Weighted clusters for the spin-1 Heisenberg model with single-ion anisotropy on a four-coordinated cubic net, J = (1, 0.4), Δ = 1, D = −1

Spins 1 sit on an infinite four-coordinated cubic net. Its 3D cell has twelve sites (A1 to A12), and A9(1,0,1) is A9 shifted by (1,0,1) cells. Each cell's 24 bonds form two symmetry classes:
class 1, J₁ = 1: A1–A2, A1–A7, A2–A4, A3–A10, A3–A12, A4–A7, A5–A6, A5–A8, A6–A9, A8–A9, A10–A11, A11–A12 (making squares)
class 2, J₂ = 0.4: A1–A3, A1–A9(1,0,1), A2–A5, A2–A12, A3–A9(0,0,1), A4–A6, A4–A10(1,1,0), A5–A12(0,1,0), A6–A10(0,0,−1), A7–A8(1,0,1), A7–A11(1,1,0), A8–A11(0,1,0) (making chains)
H = Σ J (SˣᵢSˣⱼ + SʸᵢSʸⱼ + Δ SᶻᵢSᶻⱼ) + D Σ (Sᶻᵢ)² counts each bond once, with Δ = 1, D = −1 and ħ = 1. Bound the ground-state energy per site, e.

Bounds are rounded outwards (lower ones down, upper ones up). Gaps and percentages come from the printed numbers.

Let t₁, t₂ be the means of ⟨SˣSˣ + SʸSʸ⟩ over each class, z₁, z₂ those of ⟨SᶻSᶻ⟩ over each class and q that of ⟨(Sᶻ)²⟩ over the sites. Then e = t₁ + 0.4 t₂ + z₁ + 0.4 z₂ − q. One bond splits by its total Sᶻ, with levels −2, 1, −1, −1, 1, 1 in class 1; −0.8, 0.4, −0.4, −0.4, 0.4, 0.4 in class 2. (Sᶻ)² is 0 or 1. Term by term, e ≥ −2 − 0.8 − 1 = −3.8000.

Any state bounds e from above. These repeat a unit along the given cell vectors, perhaps with commuting or disjoint gates on top, so that interval arithmetic can evaluate them on the infinite lattice.
optimized unit | repeated by | e ≤
24 unentangled spins | (1,1,2) (1,0,0) (0,1,0) | −2.2666
three 8-site clusters | (1,1,2) (1,0,0) (0,1,0) | −2.4542
three 8-site clusters joined by six 3-site and three 2-site gates | (1,1,2) (1,0,0) (0,1,0) | −2.4677

For Anderson's cluster bound, spread one cell's total couplings, 12 for t₁, 4.8 for t₂, 12 for z₁, 4.8 for z₂ and −12 for q, over the matching terms in a cluster, to make an operator W. Averaged over its symmetry copies, ⟨W⟩ = 12e in the ground state, so e ≥ λ/12 for its lowest eigenvalue λ. The weights can be tuned, and other terms added with weights that cancel over equivalent places, since neither changes that average. These are five of 35 clusters tried with tuned weights, each the best trade-off of bound and simplicity in its size range, except III, picked as a weaker contrast:
I, A1 with its four neighbours: A1, A2, A7, A3, A9(1,0,1)
II, A1 with its four neighbours and one further site: A1, A2, A7, A4, A3, A9(1,0,1)
III, a class-2 bond with two of its six neighbours and two further sites: A1, A3, A7, A10, A4, A11
IV, A1 with its four neighbours and two further sites: A1, A2, A7, A3, A9(1,0,1), A10, A6(1,0,1)
V, a class-1 bond with its six neighbours: A1, A2, A4, A7, A3, A12, A5, A9(1,0,1)

The table has certified lower bounds on e, with the number of free weights in brackets. The gap is from a row's best bound to the best trial state's energy, relative to 1.8010, that state's depth below the infinite-temperature energy −2/3.
cluster | sites | bonds by class | equal weights | tuned weights | added pair terms | added three-site terms | gap | seconds
I | 5 | 2+2 | −2.7304 | −2.6314 (2) | none free | none free | 9.1% | 0.3
II | 6 | 4+2 | −2.6948 | −2.6170 (5) | −2.6114 (9) | −2.6104 (21) | 7.9% | 0.7
III | 6 | 4+1 | −2.8406 | −2.7744 (4) | −2.7595 (8) | −2.7591 (17) | 16% | 0.8
IV | 7 | 4+2 | −2.7614 | −2.6307 (5) | −2.6206 (9) | −2.6199 (23) | 8.5% | 3
V | 8 | 5+4 | −2.6921 | −2.6074 (11) | −2.6061 (24) | not run | 7.7% | 5
On V, tuned weights close 38% of the gap from −2.6921 and added pair terms 0.58%. The 5 sites of I beat the 6 of III by 0.1277.

Number the sites of II from 1 to 6. Each row's terms share its weight evenly.
for | terms | equal weight | mean in a ground state of that W | tuned weight
t₁ | 1–2, 1–3 | 6 | −0.441 | 9.6
t₁ | 2–4, 3–4 | 6 | −0.584 | 2.4
t₂ | 1–5, 1–6 | 4.8 | −0.360 | 4.8
z₁ | 1–2, 1–3 | 6 | −0.783 | 11.5
z₁ | 2–4, 3–4 | 6 | −0.809 | 0.5
z₂ | 1–5, 1–6 | 4.8 | −0.840 | 4.8
q | 1 | −2 | 0.870 | −13
q | 2, 3 | −4 | 0.886 | 0.3
q | 4 | −2 | 0.863 | −2.4
q | 5, 6 | −4 | 0.966 | 3.1
Equal weights let t₁ be −0.584 on 2–4 but −0.441 on the equivalent 1–2. Tuning gives these two terms the weights 1.2 and 4.8, and both means become −0.433 in a mixture of the tuned W's lowest states. For total Sᶻ = 0, 1, 2, 3, 4, W's lowest levels are −31.3617, −31.4095, −31.4024, −30.0869, −29.9624, and no other sector goes below the least of them. With these rounded weights, interval Cholesky factorization proves W ≥ −31.4095, so e ≥ −2.6175. The table's −2.6170 comes from a separate certificate, with the weights tuned to seven decimals.

That optimum still tells apart operators that the lattice makes equivalent. Added terms equalize the set below, the best of up to four tried, using one of the four further free weights.
added terms | mean beforehand | weight
Sᶻ₁Sᶻ₄ | 0.784 | −3.3
Sᶻ₂Sᶻ₃ | 0.820 | 3.3
The ten earlier weights are now 9.6, 2.4, 4.8, 13.8, −1.8, 4.8, −9.6, −3.1, −2.2, 2.9. With this rounding, W ≥ −31.3483, so e ≥ −2.6124, a gain of 0.0051. The table's −2.6114 comes from a separate certificate, with all nine free weights tuned to seven decimals.

The best lower bound is the table's entry for V with added pair terms, whose certificate isn't printed. So −2.6061 ≤ e ≤ −2.4677, which is 0.2011 to 0.3395 below the unentangled state's −2.2666.
uncertified mean | optimum of cluster V | best trial state | difference × coefficient in e
t₁ | −0.4270 | −0.3999 | 0.0271
t₂ | −0.2377 | −0.1032 | 0.0538
z₁ | −0.8495 | −0.8768 | −0.0273
z₂ | −0.8126 | −0.5666 | 0.0984
q | 0.9094 | 0.9232 | −0.0138
The last column adds up to 0.1382, which differs from cluster V's gap of 0.1384 owing to rounding.

Retuning cluster II, without added terms, at other values of D gives these bounds, beside some of its uncertified means:
D | e ≥ | q
−1.75 | −3.3168 | 0.95
−1.5 | −3.0804 | 0.94
−1.25 | −2.8468 | 0.93
−0.75 | −2.3927 | 0.88
−0.5 | −2.1769 | 0.84
0 | −1.7937 | 0.67
Used as a trial state at another D, the original ground state has energy e + (q)(D + 1), which can't be below that row's bound. Since e ≤ −2.4677, D = 0 gives q ≥ (−1.7937 + 2.4677)/1 ≥ 0.674.